Stretching zero-point energy of bromoalumane

Consider the 3 bonds of bromoalumane (SMILES [AlH2][Br]), leaving out all other motion: 1 is Al–Br (2.268 Å, a = 1.34 Å⁻¹); 2 and 3 are Al–H (1.569 Å, a = 1.36 Å⁻¹). With Δrᵢ a bond's extension and aᵢ its Morse parameter, let xᵢ = aᵢΔrᵢ ∈ ℝ, pᵢ = −i∂/∂xᵢ and yᵢ = 1 − exp(−xᵢ). Wilson's kinetic matrix and B3LYP/def2-TZVPP force constants, rounded and without couplings under 0.4%, give symmetric matrices g and f. In cm⁻¹, H = p·gp + y·fy, with

p·gp = 1.51p₁² + 32.1(p₂² + p₃²) − 1.1(p₁p₂ + p₁p₃) − 1.3p₂p₃,
y·fy = 28800y₁² + 30400(y₂² + y₃²) + 1100(y₁y₂ + y₁y₃) + 710y₂y₃.

Bound its lowest eigenvalue E. All claims are about this model, not about experiment.

Bounds, including any figure marked "at least", are rounded outwards (lower ones down, upper ones up); within lower bounds, ε and d·η/2 are rounded up, and the bonds' energies down. The percentages below come from the printed numbers.

Uncoupled, each bond would be a Morse oscillator with energy √(gᵢᵢfᵢᵢ) − gᵢᵢ/4, in all 208.160 + 2·979.821 = 2167.802. Since |2gᵢⱼpᵢpⱼ| ≤ ε(gᵢᵢpᵢ² + gⱼⱼpⱼ²) for ε = |gᵢⱼ|/√(gᵢᵢgⱼⱼ), and likewise for f, paying for the cross terms leaves the shares (0.842, 0.9, 0.9) of the gᵢᵢ and (0.962, 0.969, 0.969) of the fᵢᵢ. So E ≥ 187.36 + 2·915.29 = 2017.94, and with one quantum in bond 1 the next level is at least 2390.77.

Completing a square with any vector field F(x) gives p·gp ≥ div F − F·g⁻¹F. Take F = N(y − η) for a matrix N with diagonal d, so that div F = Σdᵢ(1 − yᵢ), and put η = f⁻¹d/2. What remains is a quadratic form, and

E ≥ tr N − d·η/2 whenever f − Nᵀg⁻¹N ⪰ 0.

For N = diag(180.4, 966.9, 966.9) that matrix has the pivots 6970, 751, 5.15, and E ≥ 2114.2 − 15.39. The choice N = √(gf) makes the matrix vanish. Its trace is half the sum of the harmonic frequencies 414.4, 1966.3, 1983.9, which before their rounding is at least 2182.3117. It has d = (207.16, 987.57, 987.57) and η = (0.00299, 0.0160, 0.0160), whose unrounded values give d·η/2 ≤ 16.1126. A rounded version that passes the test exactly is N = [207.16, −13.51, −13.51; 1.22, 987.57, −4.38; 1.22, −4.38, 987.57], which gives 2166.187.

From above, take the product of exp(−bᵢ(1 − mᵢ)xᵢ + bᵢyᵢ), with b = (138.1, 30.77, 30.77) and means ⟨y⟩ = m = (0.00301, 0.016, 0.016). Its energy is 1075.87 (kinetic) + 1076.13 (variances) + 16.11 (m·fm). Ritz's method multiplies it by polynomials in y. Each distance below is to the best opposite bound, 2166.203597 or 2166.203625, relative to the anharmonic correction 16.1126.

method | bound | distance | time
N diagonal | ≥ 2098.81 | 418% | 20 ms
N full (9 entries) | ≥ 2166.1991 | 0.028% | 6 ms
degree 0 (1 function) | ≤ 2168.2 | 12% | 20 ms
degree 2 (10 functions) | ≤ 2166.231 | 0.17% | 20 ms
degree 4 (35 functions) | ≤ 2166.20377 | 0.0011% | 20 ms
degree 6 (84 functions) | ≤ 2166.203625 | 0.00017% | 30 ms

Temple's inequality, with the variance 0.006100 at degree 6 and the next level's bound 2390.77, gives E ≥ 2166.203597. That beats the full N. So 2166.203597 ≤ E ≤ 2166.203625 for bromoalumane, and the uncoupled value is too high by at least 1.5.

Forcing some entries of N to zero, and maximizing its trace again, shows what the 2 kinds of pair with the largest |NᵢⱼNⱼᵢ| are worth; the loss is the fall in the lower bound. Couplings are relative to the geometric mean of the diagonal, and the correlation of the y's is the Ritz state's.

pairs | bonds | in g | in f | correlation | loss
(2,3) | Al–H, Al–H | −0.020 | 0.012 | −0.016 | 8.5
(1,2) (1,3) | Al–Br, Al–H | −0.079 | 0.019 | −0.037 | 40

For other masses, recalculate the full N, and the Ritz value at degree 6 with b and m adapted to the new g. A deuteron on bond 2 makes g₂₂ = 16.64 and 1892.7814 ≤ E ≤ 1892.7869.

Gaps and ratios use the printed bounds unless stated. Intermediate decimals and uncertified values are each rounded from full precision. The final lower bound is from Temple's inequality. The rounded N that is printed proves less.